Gap at charge neutrality of a Dirac cone in a square superlattice with plane group p4

In the infinite plane, H = σ·p + U + mσz with p = −i∇ and

U = 0.3 C₁ − 0.4 C₂
m = 0.1
C₁ = cos 2x + cos 2y
C₂ = cos(2x − y) + cos(x + 2y)

The coordinates are the phases of the reciprocal basis vectors b₁ and b₂, the second anticlockwise of the first, and energies are in units of ħ|b₁| times the cone's velocity. Reciprocal vectors G = (h, j) have integer entries, and |G|² = h² + j². Number the bands in order as …, −1, 1, …, continuing from the bare cones. Bound Δ = min E₁(k) − max E₋₁(k).

Bounds, including those on ‖W‖ and |k| below, are rounded outwards (lower ones down, upper ones up). Percentages and bounds on Δ come from the printed numbers.

Subdivision and term-by-term estimates bound the two entries of W = U + mσz: −0.97 ≤ 0.1 + 0.3 C₁ − 0.4 C₂ ≤ 1.5 and −1.17 ≤ −0.1 + 0.3 C₁ − 0.4 C₂ ≤ 1.3. So ‖W‖ ≤ 1.5.

H has no lowest level, so a truncated matrix A gives no bound by itself. In the window |E| < 0.76, and for |k| ≤ 0.708, an omitted wave keeps a margin d = |G| − 0.708 − 1.5 − 0.76. If every d is positive, the omitted block of H − E has an inverse between ±1/d, even while W is being switched on. So by the Schur complement, with N states kept, bands −1 and 1 lie between levels N/2 and N/2 + 1 of A − R and the same levels of A + R, where R = Σ W|p⟩⟨p|W/d over the omitted states. A bound counts only if it falls inside the window. Where a coarse search puts the edges:

states | least d | E₋₁ at Γ, in A | certified | E₁ at Γ, in A | certified
18 | (√4 − 0.708) − 2.26 ≈ −0.97 | −0.1000 | no bound | 0.1000 | no bound
42 | (√8 − 0.708) − 2.26 ≈ −0.14 | −0.0894 | no bound | 0.0895 | no bound
90 | (√16 − 0.708) − 2.26 ≈ 1.03 | −0.0888 | [−0.0931, −0.0844] | 0.0891 | [0.0849, 0.0933]
162 | (√26 − 0.708) − 2.26 ≈ 2.13 | −0.08849 | [−0.08855, −0.08843] | 0.08897 | [0.08891, 0.08902]

In A, E₋₁ is too low with 18, 42 or 90 states, and E₁ is too high with 18, 42 or 90 states. The lattice's symmetries, with the spin turned to match, leave 1/4 of the zone, a triangle with corners Γ = (0, 0), M = (1/2, 1/2) and M′ = (1/2, −1/2).

k | bare cones | E₋₁ | E₁
Γ | 0, 0 | [−0.089, −0.088] | [0.088, 0.090]
(1/2, 0) | −0.50, 0.50 | [−0.475, −0.474] | [0.476, 0.478]
M | −0.71, 0.71 | [−0.653, −0.650] | [0.657, 0.658]

A is affine in k. On a triangle, the top Ritz value of A + R in the centre's states up to band −1 is convex, and so greatest at a corner. Six triangles give E₋₁ ≤ −0.038:

corners | top Ritz value there
Γ, (1/4, 0), (1/4, −1/4) | −0.038, −0.227, −0.320
Γ, (1/4, 1/4), (1/4, 0) | −0.038, −0.320, −0.227
(1/4, −1/4), (1/2, 0), M′ | −0.332, −0.411, −0.612
(1/4, 0), (1/4, 1/4), (1/2, 0) | −0.243, −0.297, −0.460
(1/4, 0), (1/2, 0), (1/4, −1/4) | −0.243, −0.461, −0.297
(1/4, 1/4), M, (1/2, 0) | −0.332, −0.613, −0.409

For E₁, add to A − R a large multiple of the projector on the centre's states up to band −1. By its rank, the least eigenvalue is still at most the level that bounds E₁. That is concave, and so least at a corner. Six triangles give E₁ ≥ 0.039:

corners | least eigenvalue there
Γ, (1/4, 0), (1/4, −1/4) | 0.039, 0.227, 0.320
Γ, (1/4, 1/4), (1/4, 0) | 0.039, 0.320, 0.227
(1/4, −1/4), (1/2, 0), M′ | 0.333, 0.411, 0.613
(1/4, 0), (1/4, 1/4), (1/2, 0) | 0.243, 0.297, 0.462
(1/4, 0), (1/2, 0), (1/4, −1/4) | 0.243, 0.462, 0.297
(1/4, 1/4), M, (1/2, 0) | 0.333, 0.615, 0.410

Conversely, E₋₁ ≥ −0.08855 at Γ and E₁ ≤ 0.08902 there too, so Δ ≤ 0.17757. The slack is the distance to that, as a share of its size. Now bisect the worst cell repeatedly, each half keeping its parent's bound if that is better.

triangles | max E₋₁ ≤ | min E₁ ≥ | Δ ≥ | slack | time
6 + 6 | −0.038 | 0.039 | 0.077 | 57% | 0.6 s
24 + 24 | −0.08809 | 0.08857 | 0.17666 | 0.51% | 2.6 s

So 0.17666 ≤ Δ ≤ 0.17757. Discarding the cells whose bounds rule them out puts the maximum within 0.016 of Γ and the minimum within 0.016 of Γ, up to symmetry.